Josephson array at offset charge 1/2 on the body-centred tetragonal lattice: moment bootstrap

On the infinite body-centred tetragonal lattice (square layers, each site above the centre of a square), each site has a phase θ and an integer charge n = −i∂/∂θ. A site has 4 in-plane bonds and 8 interlayer bonds. With ν = n − 1/2 and θ_ij = θ_i − θ_j,
H = ½ Σ ν_i² + (1/15) Σ_⟨ij⟩ ν_i ν_j − 0.05 Σ_in-plane cos θ_ij − 0.1 Σ_interlayer cos θ_ij.
Bound the ground-state energy per site, e.

Bounds and proved ranges are rounded outwards (lower ends down, upper ends up). Gaps come from the rounded bounds.

A first lower bound is an uncertainty relation. Let C + iS = 0.05 Σ_in-plane exp i(θ − θ_j) + 0.1 Σ_interlayer exp i(θ − θ_j) around a site, so that C² + S² ≤ 1. For A = ν − i(3/2)S, A†A ≥ 0 reads ν² ≥ (3/2)C − (9/4)S². Using 2ν_i ν_j ≥ −ν_i² − ν_j², a site's energy is at least 0.1ν² − ½C ≥ 0.225C² − 0.35C − 0.225, so e ≥ −13/36. Using instead ν² ≥ 1/4 and C ≤ 1 gives −0.475.

Trial states give the upper bounds −0.0674 from a mean-field product with ⟨n⟩ = 0.50 and |⟨exp iθ⟩| = 0.71; −0.0708 from a product of clusters of 4 sites.

The bootstrap works with the moments of a large periodic lattice's ground state, which stays a ground state when averaged over the space group, complex conjugation, the global phase and (θ, ν) → (−θ, −ν). Let 1 be a neighbour of site 0 across an in-plane bond and 2 be a neighbour across an interlayer bond, and average over the choices. Products are Weyl-ordered. Then
e = ½⟨ν²⟩ + (2/15)⟨ν₀ν₁⟩ + (4/15)⟨ν₀ν₂⟩ − 0.1⟨cos(θ₀ − θ₁)⟩ − 0.4⟨cos(θ₀ − θ₂)⟩.
Minimizing this under constraints that the ground state obeys gives a lower bound. For any operators O, the matrix ⟨O†O′⟩ is positive (positivity), and ⟨[H, O]⟩ = 0 (stationarity). As no O can lower the energy, the matrix G(O, O′) = ½⟨O†[H, O′] + O′†[H, O]⟩ is positive too (stability). For example,
G(ν, ν) = 0.1⟨cos(θ₀ − θ₁)⟩ + 0.4⟨cos(θ₀ − θ₂)⟩
G(exp(iθ), exp(iθ)) = 1/2

The first rung is positivity for the operators 1, ν₀, and ν_j and exp ±iθ_0j for the 12 neighbours j of site 0. Later rungs add stationarity and stability, which grow with the moments in use, and these groups of operators (not counting any that the first rung has):
phases (13 operators): exp iθ within one step
doubles (24 operators): exp 2iθ_ij on bonds at site 0
kicks (74 operators): exp iθ_i times 1, ν_i, ν_j or exp iθ_ij on the same bonds
currents (48 operators): ν_i exp ±iθ_ij there
integers: ⟨O†N(N − 1)O′⟩ is positive for phase factors O, as N = n₀ or n₀ + n_j is a whole number
Each dual certificate is checked in interval arithmetic. Its residual is controlled by a priori bounds from ⟨ν²⟩ ≤ 7.3, which holds because e is at most the energy of n = 0.

Each row keeps the earlier constraints. Where there was a choice, the first column shows the gap that each candidate would leave, and the best was taken. Gaps to −0.0708 are relative to the best trial state's gain over the state n = 0, which is 0.225 + 0.0708 = 0.2958.
gap if added | added | moments | largest matrix | e ≥ | gap | seconds (other candidates excluded)
– | first rung | 28 | 38 | −0.1665 | 32% | 0.03
phases 32%, doubles 24%, kicks 17%, currents 18%, integers 32%, stationarity 32%, stability 32% | kicks | 101 | 74 | −0.1215 | 17% | 0.1
phases 17%, doubles 17%, currents 17%, integers 17%, stationarity 17%, stability 16% | stability | 1492 | 74 | −0.1183 | 16% | 6
phases 16%, doubles 16%, currents 16%, integers 16%, stationarity 15% | stationarity | 1492 | 74 | −0.1165 | 15% | 5
phases 15%, doubles 15%, currents 15%, integers 15% | doubles | 1532 | 74 | −0.1137 | 15% | 7
phases 15%, currents 14%, integers 14% | currents | 2279 | 110 | −0.1117 | 14% | 35
phases 14%, integers 13% | integers | 2361 | 110 | −0.1104 | 13% | 45
– | phases | 2361 | 110 | −0.1104 | 13% | 47
The last rung has 78 stationarity equations. Its gap is 15% without doubles, 14% without currents, 14% without integers, 14% without stability, 14% without stationarity and still 13% without kicks or without phases.

Some optimal moments of the first and last rungs follow. They are uncertified, and quantities at an optimum use their unrounded values. Extremizing a moment on the last rung, with the energy held below the best trial state's, proves a range for it. A dash marks a first-rung moment that isn't in e, or a range that wasn't calculated.
moment | first rung | last rung | proved range
⟨ν²⟩ | 0.23 | 0.35 | 0.27 to 0.54
⟨cos(θ₀ − θ₁)⟩ | 0.53 | 0.53 | 0.27 to 0.62
⟨cos(θ₀ − θ₂)⟩ | 0.55 | 0.54 | 0.36 to 0.62
⟨ν₀ν₁⟩ | −0.014 | −0.031 | –
⟨cos(2θ₀ − 2θ₁)⟩ | – | 0.076 | –
In all, −0.1104 ≤ e ≤ −0.0708. Fitted to the last rung's moments, the operator A ≈ ν₀ − 0.069i Σ_in-plane sin θ_0j − 0.13i Σ_interlayer sin θ_0j + 0.0015i Σ_in-plane sin 2θ_0j + 0.039i Σ_interlayer sin 2θ_0j has ⟨A†A⟩ = 0.013 before rounding, against 0.35 for its first term alone, so its square is a nearly tight constraint.

With kicks, stability, stationarity, doubles and currents added, at other Josephson couplings:
factor | e ≥ | trial state's e | ⟨ν²⟩
1/4 | −0.003 | 0.088 | 0.003 to 0.35
1/2 | −0.017 | 0.043 | 0.01 to 0.41
2 | −0.407 | −0.365 | 0.46 to 0.75
4 | −1.126 | −1.073 | 0.80 to 1.04